Vibrational levels v = 0 to 6 of ⁹Be³¹P⁻

The ³Π state of ⁹Be³¹P⁻, not rotating and with electron spin ignored, is modelled in cm⁻¹ on the whole line by

H = −5.433 d²/dx² + V, V = 22910y² + 400y³ − 2300y⁴ − 1700y⁵ + 2700y⁶, y = 1 − e⁻ˣ < 1.

Here x = 1.5(r − 1.983) for a bond length r in Å, and the reduced mass 6.981 u gives the kinetic coefficient K = 5.433. V was fitted to CCSD(T)/def2-TZVPPD energies from 1.69 to 2.46 Å (rms error 4 cm⁻¹ about its unrounded minimum) and made to keep a single well outside that range; the rounded numbers define H.

Enclose the eigenvalues E₀ < … < E₆. Could a single Morse curve have these 7 levels? All claims are about this model, not about experiment.

Bounds, including derived ones and any figure marked "at least", are rounded outwards (lower ones down, upper ones up). Unless stated otherwise, widths and differences come from the printed numbers.

A lower bound on E₆ from a trial function needs one on E₇ first. The Morse curve M = 21960(y − 0.0005)² − 1 lies under V, since V − M ≈ 0.9945 + 21.96y + 950y² + 400y³ − 2300y⁴ − 1700y⁵ + 2700y⁶ is never negative for y ≤ 1 (Sturm's theorem). Its levels, 690.4764(v + ½) − 5.433(v + ½)² − 1, are lower bounds by the min–max principle: E₀ ≥ 342.8, E₁ ≥ 1022.4, E₂ ≥ 1691.2, E₃ ≥ 2349.1, E₄ ≥ 2996.1, E₅ ≥ 3632.2, E₆ ≥ 4257.5 and E₇ ≥ 4871.9.

As trial functions take φ_v = exp(−(64.025 − v)x − 64.5e⁻ˣ) L_v^(128.05 − 2v)(129e⁻ˣ), with L a Laguerre polynomial. They are the eigenfunctions of a Morse curve close to 22603(y + 0.000388)², and their mean energies ε and variances σ² are rational. Kato's inequalities, ε − σ²/(β − ε) ≤ E_v ≤ ε + σ²/(ε − α) for E_(v−1) ≤ α < ε < β ≤ E_(v+1), pass each level's best bound so far to its neighbour. Going down, the first step is 4331.45315 − 47.534/(4871.9 − 4331.45315) for E₆. Going up from E₀ ≤ 351.0868, the first step is 1044.55352 + 9.9184/693.46672 for E₁.

v | ε | σ² | lower | upper
0 | 351.08676 | 6.185 | 351.0778 | 351.0868
1 | 1044.55352 | 9.9184 | 1044.5389 | 1044.5679
2 | 1725.89811 | 16.214 | 1725.8738 | 1725.9220
3 | 2395.19231 | 19.307 | 2395.1629 | 2395.2212
4 | 3052.50540 | 19.926 | 3052.4745 | 3052.5358
5 | 3697.90420 | 25.069 | 3697.8646 | 3697.9431
6 | 4331.45315 | 47.534 | 4331.3651 | 4331.5282

Lehmann's method uses all functions at once: if (H − λ)(H − 4871.9) is negative on a j-dimensional space, at least j levels lie between λ and 4871.9, and as at most 7 lie below that, E_(7−j) > λ. Take exp(−(58.025 + k)x − 64.5e⁻ˣ) for k = 0, …, N − 1, which span φ₀ to φ₆ at N = 7. With Ritz values from above, the widths for some of the levels, in parts per million of the fundamental (693.5 cm⁻¹), are as follows. The first row is the table above, and the others are taken before rounding. Only the first row's time includes optimizing the exponents.

functions | E₀ | E₁ | E₃ | E₄ | E₅ | E₆ | time
one each | 13 | 42 | 84 | 88 | 110 | 240 | 800 ms
N = 7 | <0.001 | 0.034 | 3.2 | 8.9 | 25 | 110 | 8 ms
N = 11 | <0.001 | <0.001 | <0.001 | 0.029 | 0.76 | 37 | 10 ms
N = 15 | <0.001 | <0.001 | <0.001 | <0.001 | <0.001 | 0.0032 | 20 ms

For v = 3 and 4, ε is provably below E_v (by up to 0.00088), so the mean alone would have been a false upper bound. The best of these enclosures for ⁹Be³¹P⁻, rounded outwards, are:

v | E_v | E_v − 2E_(v−1) + E_(v−2)
0 | [351.08225, 351.08226] | –
1 | [1044.54735, 1044.54736] | –
2 | [1725.89503, 1725.89504] | [−12.11744, −12.11740]
3 | [2395.19304, 2395.19305] | [−12.04969, −12.04965]
4 | [3052.50628, 3052.50629] | [−11.98479, −11.98475]
5 | [3697.89691, 3697.89692] | [−11.92263, −11.92259]
6 | [4331.42458, 4331.42459] | [−11.86298, −11.86294]

A Morse spectrum has equal second differences, so these levels are not one. Extrapolating it from the lowest three gives 15E₂ − 24E₁ + 10E₀ for v = 6. That lies in [4330.11131, 4330.11180], and is too low by at least 1.3 cm⁻¹.

Gaps and ratios use the printed bounds unless stated. Intermediate decimals and uncertified values are each rounded from full precision.